Is the CCSD density matrix that of any state? SbO⁺ at 2.6 Å, (10e, 8o)

The bond is stretched from 1.78 to 2.6 Å. H is the Coulomb Hamiltonian of 10 electrons in the 8 natural orbitals of a ¹A₁ CASSCF/def2-SVP (core potential on Sb) solution, with 10 inner orbitals (5 a₁, 1 a₂, 2 b₁, 2 b₂) kept full. This finite model is defined by its integrals in double precision, and its lower bounds say nothing about the continuum.

Orbitals (C2v labels; main atomic weights):
1 (a₁): O 2sσ
2 (a₁): Sb 5sσ
3 (a₁): σ; O 2p 78%, Sb 5p 20%
4 (b₁), 5 (b₂): π; O 2p 73%, Sb 5p 27%
6 (b₁), 7 (b₂): π*; Sb 5p 72%, O 2p 27%
8 (a₁): σ*; Sb 5p 75%, O 2p 20%

The determinant Φ with occupations |22222000⟩ lies at −313.3760 hartree. E is H's lowest singlet eigenvalue, in millihartree (mEh) from there, and −E will be called the correlation energy. Which positivity conditions do the CCSD moments break, and does that take the CCSD energy below E?

Energy bounds are rounded outwards (lower ones down, upper ones up), and the Hartree–Fock, MP2, CCSD and CCSD(T) energies towards E. The bounds' gaps, and the percentages that follow, come from the printed numbers.

⟨H⟩ is linear in the one- and two-electron density matrices (the moments), so its minimum under conditions that every state obeys is a lower bound, here certified in interval arithmetic. The minimizing moments are called the optimum. With annihilators a, occupations n = a†a and their total N, ⟨B†B⟩ ≥ 0 for any linear combination B of monomials aa (D), a†a† (Q) or a†a (G). For aaa (T1) or a†aa (T2), the three-electron terms cancel in ⟨B†B + BB†⟩ ≥ 0. The moments are spin-invariant, and obey the sum rules ⟨X(N − 10)⟩ = ⟨XS_z⟩ = 0 for X = 1 or a†a.

Full CI (328 ¹A₁ functions) gives a state Ψ with the leading weights |22222000⟩ 0.535, |22202200⟩ 0.084, |22220020⟩ 0.084, |22211110⟩ 0.078, |22112101⟩ 0.027, |22121011⟩ 0.027. Ψ proves E ≤ −352.65 and is numerically exact, so a lower bound's gap to that is its own slack. MP2, CCSD (iterated from the CISD amplitudes) and CCSD(T) are floating-point values for the same H, on the restricted Hartree–Fock solution that Φ relaxes to. Its HOMO–LUMO gap is 0.27 hartree. In mEh from Φ, it lies at −105.97, MP2 at −151.28, CCSD at −318.00 and CCSD(T) at −497.15. Counted from Hartree–Fock, as is usual, the correlation energy would be only 246.68 mEh, and the shares of −E below would be 1.4 times as large.

The CCSD moments are symmetrized matrix elements between its left (Λ) and right states. They obey the sum rules and give its energy, but since the two states differ, squares need not be positive. Like the optima, they are uncertified. In this selection, n with no arrow counts both spins, and S is an orbital's spin.
rounded mean of | Ψ | CCSD | DQG+T1+T2 | DQG
n₁ | 1.999 | 1.999 | 1.999 | 1.999
n₂ | 1.981 | 1.989 | 1.980 | 1.967
n₃ | 1.804 | 1.799 | 1.745 | 1.792
n₄, n₅ | 1.576 | 2.076 | 1.590 | 1.559
n₆, n₇ | 0.429 | −0.076 | 0.417 | 0.454
n₈ | 0.206 | 0.213 | 0.261 | 0.217
a†₆↑a†₆↓a₄↓a₄↑ | −0.262 | −0.054 | −0.245 | −0.272
a†₈↑a†₈↓a₃↓a₃↑ | −0.124 | −0.250 | −0.170 | −0.210
a†₈↑a†₈↓a₂↓a₂↑ | −0.051 | −0.012 | −0.043 | −0.076
S₃·S₈ | −0.068 | −0.048 | −0.066 | −0.051
S₄·S₅ | −0.054 | −0.014 | −0.048 | −0.083

An eigenvalue is the least value of a condition's mean square over B with coefficients of norm 1. For the CCSD moments:
condition | eigenvalue | its operator B
D | −0.12 | 0.63 a₇↓a₃↑ + 0.63 a₇↑a₃↓ − 0.30 a₈↓a₅↑ − 0.30 a₈↑a₅↓ + …
Q | −0.12 | 0.89 a†₅↑a†₈↑ − 0.43 a†₃↑a†₇↑ + 0.12 a†₃↑a†₅↑ + …
G | −0.35 | 0.40 a†₄↑a₆↑ + 0.40 a†₄↓a₆↓ − 0.40 a†₅↑a₇↑ − 0.40 a†₅↓a₇↓ − 0.31 a†₃↑a₈↑ + …
T1 | −0.19 | 0.44 a₈↑a₆↑a₄↓ − 0.44 a₈↑a₇↑a₅↓ − 0.42 a₈↑a₆↓a₄↑ + 0.42 a₈↑a₇↓a₅↑ + 0.32 a₆↓a₆↑a₃↑ + …
T2 | −0.41 | 0.35 n₃↑a₈↑ + 0.30 a†₄↓a₆↓a₃↑ − 0.30 a†₅↓a₇↓a₃↑ + 0.30 a†₄↑a₆↑a₃↑ − 0.30 a†₅↑a₇↑a₃↑ + …

CCSD violates D, for example on orbitals 3 [σ] and 7 [π*]. For B = a₇↓a₃↑, B†B = n₃↑n₇↓ has the mean 0.176 in Ψ, but −0.069 in CCSD.

CCSD violates Q, for example on orbitals 5 [π] and 8 [σ*]. For B = a†₅↑a†₈↓, B†B = (1−n₅↑)(1−n₈↓) = 1 − n₅↑ − n₈↓ + n₅↑n₈↓ has the mean 0.172 in Ψ, but −0.071 in CCSD.

CCSD violates G, for example on orbitals 3 [σ] and 5 [π]. For B = a†₅↑a₃↓, B†B = n₃↓(1−n₅↑) = n₃↓ − n₃↓n₅↑ has the mean 0.169 in Ψ, but −0.078 in CCSD.

CCSD violates T1, for example on orbitals 3 [σ], 4 [π], 6, 7 [π*] and 8 [σ*]. Take B₁ = a₇↑a₆↑a₃↑ and B₂ = a₈↑a₇↑a₄↑ (braces are anticommutators).
rounded mean of | Ψ | CCSD
{B₁†, B₁} = n₃↑n₆↑n₇↑ + (1−n₃↑)(1−n₆↑)(1−n₇↑) = 1 − n₃↑ − n₆↑ − n₇↑ + n₃↑n₆↑ + n₃↑n₇↑ + n₆↑n₇↑ | 0.069 | 0.017
{B₂†, B₂} = n₄↑n₇↑n₈↑ + (1−n₄↑)(1−n₇↑)(1−n₈↑) | 0.133 | −0.013
{B₁†, B₂} = −[n₇↑ + (1−n₇↑)]a†₃↑a†₆↑a₈↑a₄↑ = −a†₃↑a†₆↑a₈↑a₄↑ | 0.074 | 0.099
The last column's −0.013 for B₂ is already impossible, and the cross term makes it worse. For B = B₁ − B₂, ⟨B†B + BB†⟩ = 0.017 − 0.013 − 2×0.099 = −0.194, against 0.054 in Ψ.

CCSD violates T2, for example on orbitals 3 [σ], 4, 5 [π], 6 [π*] and 8 [σ*]. Take B₁ = a†₃↓a₈↓a₅↑ and B₂ = a†₄↓a₆↓a₅↑.
rounded mean of | Ψ | CCSD
{B₁†, B₁} = (1−n₃↓)n₅↑n₈↓ + n₃↓(1−n₅↑)(1−n₈↓) = n₃↓ − n₃↓n₅↑ − n₃↓n₈↓ + n₅↑n₈↓ | 0.216 | −0.028
{B₂†, B₂} = (1−n₄↓)n₅↑n₆↓ + n₄↓(1−n₅↑)(1−n₆↓) | 0.247 | −0.032
{B₁†, B₂} = −[n₅↑ + (1−n₅↑)]a†₄↓a†₈↓a₆↓a₃↓ = −a†₄↓a†₈↓a₆↓a₃↓ | 0.074 | 0.099
The last column's −0.032 for B₂ is already impossible, and the cross term makes it worse. For B = B₁ − B₂, ⟨B†B + BB†⟩ = −0.028 − 0.032 − 2×0.099 = −0.258, against 0.315 in Ψ.

The lower bounds L are:
conditions | L | gap over −E | seconds
DQ | −1941.49 | 451% | 0.3
DQG | −378.03 | 7.2% | 0.4
DQG+T1 | −375.87 | 6.6% | 0.9
DQG+T1+T2 | −360.79 | 2.3% | 4.1
Each comes with an identity ⟨H⟩ − L = a sum of squares, which holds for any moments that obey the sum rules. Split by condition, the certificates found give, in mEh:
certificate | moments | D | Q | G | T1 | T2 | rounding | ⟨H⟩ − L
DQ | Ψ | 33.28 | 1555.55 | – | – | – | 0.01 | 1588.84
DQ | CCSD | 34.20 | 1589.29 | – | – | – | 0.00 | 1623.49
DQG | Ψ | 0.13 | 6.79 | 18.45 | – | – | 0.01 | 25.38
DQG | CCSD | 1.28 | 28.98 | 29.77 | – | – | 0.00 | 60.03
DQG+T1 | Ψ | 0.00 | 4.89 | 15.06 | 3.26 | – | 0.01 | 23.22
DQG+T1 | CCSD | 0.00 | 24.90 | 31.30 | 1.65 | – | 0.02 | 57.87
DQG+T1+T2 | Ψ | 0.00 | 1.11 | 0.13 | 0.03 | 6.87 | 0.00 | 8.14
DQG+T1+T2 | CCSD | 0.00 | 15.67 | 0.57 | 0.26 | 26.29 | 0.00 | 42.79

CCSD is at least 34.65 mEh above E (about 9.8% of −E), although no state has its moments. DQG already shows that CCSD(T) is below E, and DQG+T1+T2 puts it at least 136.36 mEh below (about 39% of −E). MP2 is at least 201.37 mEh above E (about 57% of −E).